Gap of an XYZ ferromagnet at its factorizing field on the square lattice with diagonals

Spins ½ sit on the square lattice with diagonals (each site has 4 axial bonds and 4 diagonal bonds). H sums a term h over the bonds: P + (3/2)Q on axial bonds and 2P + 3Q on diagonal bonds, where P projects on |↑↑⟩ − 2|↓↓⟩ and Q on the singlet. Bound the least nonzero level Δ in the limit of large tori.

All bounds are rounded outwards (lower ones down, upper ones up). The percentage width comes from the printed bounds.

In Pauli matrices, h = 5/8 − (23/40)XX′ − (7/40)YY′ − (1/8)ZZ′ − (3/20)(Z + Z′) on axial bonds and h = 5/4 − (23/20)XX′ − (7/20)YY′ − (1/4)ZZ′ − (3/10)(Z + Z′) on diagonal bonds. The two uniform products of |↑⟩ ± (√2/2)|↓⟩ have zero energy, and overlap by 1/3 per site.

Upper bounds. Call one ground state's spin 0 and the orthogonal spin 1. Then h on axial bonds gives 01 the energy 23/20 and 11 the energy 1/5, with amplitude −7/20 for 01 ↔ 10 and −√2/5 for 01 ↔ 11; h on diagonal bonds gives 01 the energy 23/10 and 11 the energy 2/5, with amplitude −7/10 for 01 ↔ 10 and −2√2/5 for 01 ↔ 11. Waves of a few flips become orthogonal to both ground states on large tori. One flip spread evenly over all sites costs 4 × 4/5 + 4 × 8/5 = 48/5. The normalized uniform waves of one flip, two on axial bonds and two on diagonal bonds have the matrix [[48/5,−4/5,−8/5], [−4/5,227/10,−7/5], [−8/5,−7/5,117/5]], whose lowest level gives Δ ≤ 9.35. Bloch waves of all configurations within 1, 2 moves of one flip (5, 33 per cell, 0.03 s) give 9.35, 9.33, and 97.5% of the best one's weight is on single flips. Allowing up to 4 moves gains nothing in the first 3 digits.

Lower bounds come from H² ≥ γH. In H², products of disjoint bonds are ≥ 0, and adjacent ones obey {h,h′} ≥ −c(h + h′), with c set by the worse parity sector of three spins:
axial then axial, on ↓↑↑, ↑↓↑, ↑↑↓, ↓↓↓: h + h′ = [[19,−15,0,−8], [−15,30,−15,0], [0,−15,19,−8], [−8,0,−8,32]]/20, {h,h′} = [[120,−285,289,−248], [−285,450,−285,240], [289,−285,120,−248], [−248,240,−248,512]]/400, c = 169/380
axial then diagonal, on ↓↑↑, ↑↓↑, ↑↑↓, ↓↓↓: h + h′ = [[23,−15,0,−16], [−15,45,−30,0], [0,−30,34,−8], [−16,0,−8,48]]/20, {h,h′} = [[120,−285,289,−248], [−285,450,−285,240], [289,−285,120,−248], [−248,240,−248,512]]/200, c = 0.6301 ≤ 0.631
diagonal then diagonal, on ↓↑↑, ↑↓↑, ↑↑↓, ↓↓↓: h + h′ = [[19,−15,0,−8], [−15,30,−15,0], [0,−15,19,−8], [−8,0,−8,32]]/10, {h,h′} = [[120,−285,289,−248], [−285,450,−285,240], [289,−285,120,−248], [−248,240,−248,512]]/100, c = 169/190
Also h ≤ h² ≤ (3/2)h on axial bonds and 2h ≤ h² ≤ 3h on diagonal bonds. So the weakest bonds, the diagonal ones, are left with γ = 2 − 8 × 0.631 − 6 × 169/190 ≈ −8.4, which proves nothing.

Knabe's argument squares the star of bonds at each site, which counts each adjacent pair once and each h² twice. The star of 8 has gap ≥ 1.09. Then the weakest bonds, the diagonal ones, are left with γ = 1.09 + 1.09 − 3 ≈ −0.82, which proves nothing.
The triangles of bonds have gap ≥ 1.732 (a root of 100x² − 545x + 644). Square each instead, correct the count of h², and pay c for the adjacent pairs left over. Then the weakest bonds, the diagonal ones, are left with γ = 2 × 1.732 − 3 − 4 × 0.631 − 6 × 169/190 ≈ −7.4, which proves nothing.

A semidefinite program instead splits H² − γH, sharing out its nearby products and each P and Q among clusters so that every cluster's operator is ≥ 0:
clusters added | shapes so far | unknown weights | Δ ≥ | seconds
three connected sites | 5 | 14 | fails (≈ −1.0) | 0.03
a site with its neighbours and all their mutual bonds | 6 | 53 | 8.33 | 8
loops of 3 and 4 sites | 7 | 57 | 8.33 | 8
all connected sets of 4 | 28 | 240 | 8.33 | 8
all connected sets of 5 | 122 | 1767 | 8.93 | 19
two loops with a common bond, up to 7 sites | 123 | 1781 | 8.95 | 21
Without the products of disjoint bonds, the last row would give 3.15.

So 8.95 ≤ Δ ≤ 9.33, a width of 4.1% of the upper bound.